Classical Heisenberg spins on the stacked triangular lattice, with J₁, J₂, J₃, J₃′ and J₄

The infinite stacked triangular lattice consists of the integer points (x, y, z), with metric R² = x² + xy + y² + 2z². Each site has a classical unit vector S in three dimensions, and H = Σ J Sᵢ·Sⱼ, counting each pair once, with couplings labelled by symmetry class.

class | R² | example | pairs per site
1 | 1 | (0,0,0) to (1,0,0) | 3
2 | 2 | (0,0,0) to (0,0,1) | 1
3 | 3 | (0,0,0) to (1,0,1), Δz = ±1 | 6
3′ | 3 | (0,0,0) to (1,1,0), Δz = 0 | 3
4 | 4 | (0,0,0) to (2,0,0) | 3

Bound the ground-state energy per site, E₀, for (J₁, J₂, J₃, J₃′, J₄) = (10, −5, −4, 1, 1), (6, 1, 1, 1, 2), (−20, 21, 20, 14, −13) and (3, 2, 1, 1, 1).

Decimal bounds are rounded outwards (lower ones down, upper ones up). Gaps come from the printed bounds.

The Luttinger–Tisza method relaxes |S| = 1 on every site to ⟨|S|²⟩ = 1 on average. The energy is then a quadratic form in Fourier modes, so E₀ ≥ min λ(k), where λ is Λ = ½ Σ J e^(ik·r), summed over the separations r. Here k·r = ux + vy + wz.
Λ = J₁(cos u + cos(u−v) + cos v) + J₂ cos w + 2J₃(cos u cos w + cos u cos v cos w + sin u sin v cos w + cos v cos w) + J₃′(cos(2u−v) + cos(u+v) + cos(u−2v)) + J₄(cos 2u + cos(2u−2v) + cos 2v)

Symmetric points of the zone give:
k₁ = (0°, 0°, 0°): 3J₁ + J₂ + 6J₃ + 3J₃′ + 3J₄
k₂ = (180°, 0°, 0°): J₂ + 3J₄ − J₁ − 2J₃ − J₃′
k₃ = (0°, 0°, 180°): 3J₁ − J₂ − 6J₃ + 3J₃′ + 3J₄
k₄ = (−120°, 120°, 0°): (2J₂ + 6J₃′ − 3J₁ − 6J₃ − 3J₄)/2
k₅ = (180°, 0°, 180°): 2J₃ + 3J₄ − J₁ − J₂ − J₃′
k₆ = (−120°, 120°, 180°): (6J₃ + 6J₃′ − 3J₁ − 2J₂ − 3J₄)/2

For (10, −5, −4, 1, 1), in terms of each class's mean C = ⟨Sᵢ·Sⱼ⟩, the energy per site is E = 30C₁ − 5C₂ − 24C₃ + 3C₃′ + 3C₄ ≥ −65. A squared sum of the spins a, b, c, … of a cluster is never negative, and averaging it over the cluster's symmetry images constrains these means. Brackets give the classes of its pairs. Elaborate squares can do better than simple ones, but are listed only where they match the best bound from λ.
On the equilateral triangle a (0,0,0), b (2,0,0), c (0,2,0) [all pairs in class 4], ⟨|a + b + c|²⟩ = 3 + 6C₄, so L₁ = 1 + 2C₄ ≥ 0.
On the rhombus a (0,0,0), b (1,0,0), c (0,1,0), d (1,1,0) [ab, ac, bc, bd, cd in class 1; ad in 3′], ⟨|a + 2b + 2c + d|²⟩ = 10 + 24C₁ + 2C₃′, so L₂ = 5 + 12C₁ + C₃′ ≥ 0.
On a (0,0,0), b (1,0,0), c (0,1,0), d (0,0,1), e (1,0,1) [ab, ac, bc, de in 1; ad, be in 2; ae, bd, cd, ce in 3], ⟨|a + b + 2c − d − e|²⟩ = 8 + 12C₁ − 4C₂ − 12C₃, so L₃ = 2 + 3C₁ − C₂ − 3C₃ ≥ 0.
On a (0,0,0), b (2,0,0), c (0,1,0), d (1,1,0), e (1,0,1) [ac, bd, cd in 1; ae, be, ce, de in 3; ad, bc in 3′; ab in 4], ⟨|a + b + c + d − 2e|²⟩ = 8 + 6C₁ − 16C₃ + 4C₃′ + 2C₄, so L₄ = 4 + 3C₁ − 8C₃ + 2C₃′ + C₄ ≥ 0. So E + 41/2 = (57/58)L₁ + (27/29)L₂ + (152/29)L₃ + (30/29)L₄ + (7/29)(1 + C₂) ≥ 0.
In floating point, λ = 7, −5, 65, −13/2, −11, −41/2 at the symmetric points. The least found is −41/2, at k₆.
Coplanar spins at azimuth k·r on the site at r, with k = (−120°, 120°, 180°), all at polar angle 90° (as whenever none is given), have C = (−1/2, −1, 1/2, 1, −1/2) and E = −41/2. So E₀ = −41/2. Relative to the size of the upper bound, the gaps were 217% (bonds) and 0 (squares). The lower bound used only ⟨|S|²⟩ = 1, so it holds for every mode. The uniform mode has eigenvalue 7, so at magnetization M, E ≥ −41/2 + (55/2)M², and a field h ≥ 55, which adds −hM, saturates the spins.

For (6, 1, 1, 1, 2), E = 18C₁ + C₂ + 6C₃ + 3C₃′ + 6C₄ ≥ −34.
On a (0,0,0), b (1,0,0), c (2,0,0), d (0,2,0) [ab, bc in 1; bd in 3′; ac, ad, cd in 4], ⟨|2a + b + 2c + d|²⟩ = 10 + 8C₁ + 2C₃′ + 16C₄, so L₅ = 5 + 4C₁ + C₃′ + 8C₄ ≥ 0.
On the tetrahedron a (0,0,0), b (2,0,0), c (0,1,0), d (1,0,1) [ac in 1; ad, bd, cd in 3; bc in 3′; ab in 4], ⟨|2a + b + c + 2d|²⟩ = 10 + 4C₁ + 16C₃ + 2C₃′ + 4C₄, so L₆ = 5 + 2C₁ + 8C₃ + C₃′ + 2C₄ ≥ 0.
On the sites of L₃, ⟨|a + b + 2c + d + e|²⟩ = 8 + 12C₁ + 4C₂ + 12C₃, so L₇ = 2 + 3C₁ + C₂ + 3C₃ ≥ 0.
On a (0,0,0), b (1,0,0), c (2,0,0), d (0,1,0), e (1,1,0) [ab, ad, bc, bd, be, ce, de in 1; ae, cd in 3′; ac in 4], ⟨|a + 2b + c + d + e|²⟩ = 8 + 22C₁ + 4C₃′ + 2C₄, so L₈ = 4 + 11C₁ + 2C₃′ + C₄ ≥ 0. So E + 11 = (3/2)L₁ + (1/8)L₅ + (3/8)L₆ + L₇ + (5/4)L₈ ≥ 0.
Here λ = 34, −2, 20, −11, 0, −7 at the symmetric points. The least found is −11, at k₄.
Coplanar spins with k = (120°, −120°, 0°) have C = (−1/2, 1, −1/2, 1, −1/2) and E = −11. So E₀ = −11. The gaps were 209% (bonds) and 0 (squares).

For (−20, 21, 20, 14, −13), E = −60C₁ + 21C₂ + 120C₃ + 42C₃′ − 39C₄ ≥ −282.
On (0,0,0), (2,0,0), (0,1,0) [ac in 1; bc in 3′; ab in 4], ⟨|2a − b − c|²⟩ = 6 − 4C₁ + 2C₃′ − 4C₄, so L₉ = 3 − 2C₁ + C₃′ − 2C₄ ≥ 0.
On (0,0,0), (1,1,0), (1,0,1) [ac, bc in 3; ab in 3′], ⟨|a + b + 2c|²⟩ = 6 + 8C₃ + 2C₃′, so L₁₀ = 3 + 4C₃ + C₃′ ≥ 0. So E + 198 = (39/2)L₉ + (45/2)L₁₀ + 21(1 − C₁) + 21(1 + C₂) + 30(1 + C₃) ≥ 0.
Here λ = 84, −52, −198, 105/2, −14, 261/2 at the symmetric points. The least found is −198, at k₃.
Collinear spins with k = (0°, 0°, 180°) have C = (1, −1, −1, 1, 1) and E = −198. So E₀ = −198. The gaps were 42% (bonds) and 0 (squares).

For (3, 2, 1, 1, 1), E = 9C₁ + 2C₂ + 6C₃ + 3C₃′ + 3C₄ ≥ −23.
On a (0,0,0), b (1,0,0), c (0,1,0), d (0,0,1), e (1,0,1), f (0,1,1) [ab, ac, bc, de, df, ef in 1; ad, be, cf in 2; ae, af, bd, bf, cd, ce in 3], ⟨|a + b + c + d + e + f|²⟩ = 6 + 12C₁ + 6C₂ + 12C₃, so L₁₁ = 1 + 2C₁ + C₂ + 2C₃ ≥ 0.
On a (0,−1,0), b (−1,0,0), c (0,0,0), d (1,0,0), e (0,1,0), f (0,0,1) [ab, ac, bc, cd, ce, de in 1; cf in 2; af, bf, df, ef in 3; ad, be in 3′; ae, bd in 4], ⟨|a + b + c + d + e + f|²⟩ = 6 + 12C₁ + 2C₂ + 8C₃ + 4C₃′ + 4C₄, so L₁₂ = 3 + 6C₁ + C₂ + 4C₃ + 2C₃′ + 2C₄ ≥ 0.
On the regular hexagon a (1,0,0), b (2,0,0), c (0,1,0), d (2,1,0), e (0,2,0), f (1,2,0) [ab, ac, bd, ce, df, ef in 1; ad, ae, bc, bf, cf, de in 3′; af, be, cd in 4], ⟨|a + b + c + d + e + f|²⟩ = 6 + 12C₁ + 12C₃′ + 6C₄, so L₁₃ = 1 + 2C₁ + 2C₃′ + C₄ ≥ 0. So E + 19/4 = (1/4)L₁ + L₁₁ + L₁₂ + (1/2)L₁₃ ≥ 0.
Here λ = 23, −1, 7, −4, −1, −2 at the symmetric points. A numerical search suggests the line k = (q, −q, 180°). Along it, with t = cos q, λ = 8t⁴ + 8t³ − 2t² − 4t − 3, which is least at t = 0.3904. The least found is −4.2046, at k = (−67°, 67°, 180°). A grid of N steps along each reciprocal period misses at most B(2π/N)²/8, where B sums bounds on Λ's second derivatives in those phases. With B = 56, the grids N = 8, 64, 8192 (refined only where needed, in interval arithmetic) have the least λ = −4, −4.2037, −4.20457, and so prove E₀ ≥ −8.4, −4.272, −4.2046, in 0.2 s.
Coplanar spins with k = (−67°, 67°, 180°) have C = (0.02893, −1, −0.02893, −0.28905, −0.47474) and E ≤ −4.2045. So −4.2046 ≤ E₀ ≤ −4.2045. The gaps were 447% (bonds), 13% (squares) and 0.0024% (Luttinger–Tisza, all from the grid and rounding).